Onsager's bound for 105 ions in a round harmonic trap

105 classical point ions move in three dimensions: 40 of kind A (charge q = 3, stiffness s = 1), 15 of kind B (charge q = 2, stiffness s = 2), 40 of kind C (charge q = 3, stiffness s = 3) and 10 of kind D (charge q = 1, stiffness s = 6). A pair at distance r has the energy qq′/r, and the trap gives each particle qsρ²/2, where ρ is its distance from the centre. A charge 10 of the same sign is fixed at the centre. Enclose the lowest energy E₀.

Bounds are rounded outwards (lower ones down, upper ones up). Percentage gaps come from the printed bounds.

Onsager's idea is to smear each charge over a ball of radius a. By Newton's theorem that can only lower the repulsions, and it adds the self-energy 3q²/(5a). The result is a charged fluid, whose energy is convex in its density, so it can't lie below the fluid's equilibrium.

The fluid. A layer that encloses the charge y balances at ρ³ = y/s, and adds (3/2)(sy²)^(1/3) per unit charge, whose integral is 0.9(sy⁵)^(1/3). Stiffer kinds lie inside, with empty gaps between them.
kind | y | ρ | energy
D | 10 to 20 | 1.186 to 1.494 | 165.1
C | 20 to 140 | 1.882 to 3.6 | 4708.3
B | 140 to 170 | 4.121 to 4.397 | 1635.4
A | 170 to 290 | 5.54 to 6.619 | 6739.8
The total is 13248.6.

Smearing also raises a particle's trap energy by (3/10)qsa². The two costs are least at a³ = q/s, when the ball has the fluid's density, and then total 0.9q²/a. The table uses the unrounded a.
kind | a | cost each | cost in all
A | 1.4422 | 5.61623 | 224.6
B | 1 | 3.6 | 54.0
C | 1 | 8.1 | 324.0
D | 0.5503 | 1.63541 | 16.4
Subtracting 619.0 gives E₀ ≥ 12629.6.

The best of 300 numerical descents gives 12629.6 ≤ E₀ ≤ 12693.5. Its particles lie at these ρ:
kind | fluid | crystal | 2a | median distance to the nearest particle of any kind
A | 5.54–6.62 | 40 at 5.97–6.05 | 2.88 | 2.73
B | 4.12–4.40 | 15 at 4.19–4.22 | 2.00 | 1.87
C | 1.88–3.60 | 40 at 2.45–3.08 | 2.00 | 1.61
D | 1.19–1.49 | 10 at 1.31–1.32 | 1.10 | 1.39

Overlapping balls account for 1.6% of the gap (uncertified, from unrounded values): 31 BC pairs within 2.00, the closest at 1.70 (under 0.1%) and 112 CC pairs within 2.00, the closest at 1.57 (1.6%). The rest is the smeared crystal's energy above the fluid's. Relative to the correlation energy, 555.1, by which the crystal undercuts the 13248.6 of the fluid, the gap is 12%. Other shapes, each at its best size, do no better:
smearing | lower bound | gap
hollow spheres | 12598.7 | 17%
Gaussian clouds | 12608.6 | 15%
balls of one radius, 1.096 | 12599.9 | 17%

By the virial theorem the trap holds a third of E₀, so in any ground state its energy is between 4209.8 and 4231.2.